A semiclassical series with a proved remainder for a deep well on the line

(a) A particle on the line has H = −d²/dx² + V with V = g²F² and F = (cosh²x + 2 sech²x) tanh x (ħ²/2m = 1). E₀ is its lowest energy. Enclose E₀ for every g > 0.
(b) As in (a), with F = (cosh²x + 4 sech²x) tanh x.

Bounds are rounded outwards (lower ones down, upper ones up). Percentage gaps come from the rounded numbers as printed.

(a) The ground state has no node, so work among even states. Put y = sech²x ∈ (0, 1], so that y′ = −2y tanh x, tanh²x = 1 − y.

If exp(−∫W) decays, E₀ lies between the extremes of the local energy U = V + W′ − W². With W = gF + W₁, U = g(F′ − 2FW₁) + A, where A = W₁′ − W₁². F grows while the corrections stay bounded, so the decay is assured.

Here F′ = 2/y − 1 − 4y + 6y², which is 3 where F = 0. W₁ = −((−1 + y + 3y²)/(1 + 2y²)) tanh x makes the bracket equal to that everywhere, and A = (−1 − 3y + y²)(1 − 9y + 8y² + 3y³)/(1 + 2y²)². Now
  (1 + 2y²)²(A + 1) = 6y + 24y² − 36y³ + 3y⁴ + 3y⁵ = y(1 − y)[y(1 − y)(9 + 3y) + 21y + 6] ≥ 0
  (1 + 2y²)²(7/5 − A) = 12/5 − 6y − 72y²/5 + 36y³ + 33y⁴/5 − 3y⁵ = y(y − 2/5)²[y(21/5 − 3y) + 996/25] + (84/5)(y − 3/8)² + 3/80 + 141y/625 ≥ 0
so 3g − 1 ≤ E₀ ≤ 3g + 7/5.

At three couplings, the last bounds on E₀ and their gap as a share of the energy itself are
g | lower | upper | numerical (uncertified) | gap
2 | 5.00 | 7.40 | 5.32 | 45%
8 | 23.00 | 25.40 | 23.07 | 10%
32 | 95.00 | 97.40 | 95.02 | 2.5%

(b) Here F′ = 2/y − 1 − 8y + 12y², which is 5 where F = 0. W₁ = −((−1 + 2y + 6y²)/(1 + 4y²)) tanh x makes the bracket equal to that everywhere, and A = (−1 + 10y + 38y² − 90y³ − 4y⁴ + 12y⁵)/(1 + 4y²)². Now
  (1 + 4y²)²(A + 7/5) = 2/5 + 10y + 246y²/5 − 90y³ + 92y⁴/5 + 12y⁵ = (1 − y)[y²(1 − y)(212/5 + 12y) + 86y²/5 + 52y/5 + 2/5] ≥ 0
  (1 + 4y²)²(7/4 − A) = 11/4 − 10y − 24y² + 90y³ + 32y⁴ − 12y⁵ = y(y − 1/3)²[y(24 − 12y) + 322/3] + (404/9)(y − 74/303)² + 2375/32724 ≥ 0
so 5g − 7/5 ≤ E₀ ≤ 5g + 7/4.

At three couplings, the last bounds on E₀ and their gap as a share of the energy itself are
g | lower | upper | numerical (uncertified) | gap
1 | 3.60 | 6.75 | 3.93 | 80%
4 | 18.6 | 21.8 | 18.6 | 17%
16 | 78.6 | 81.8 | 78.6 | 4.1%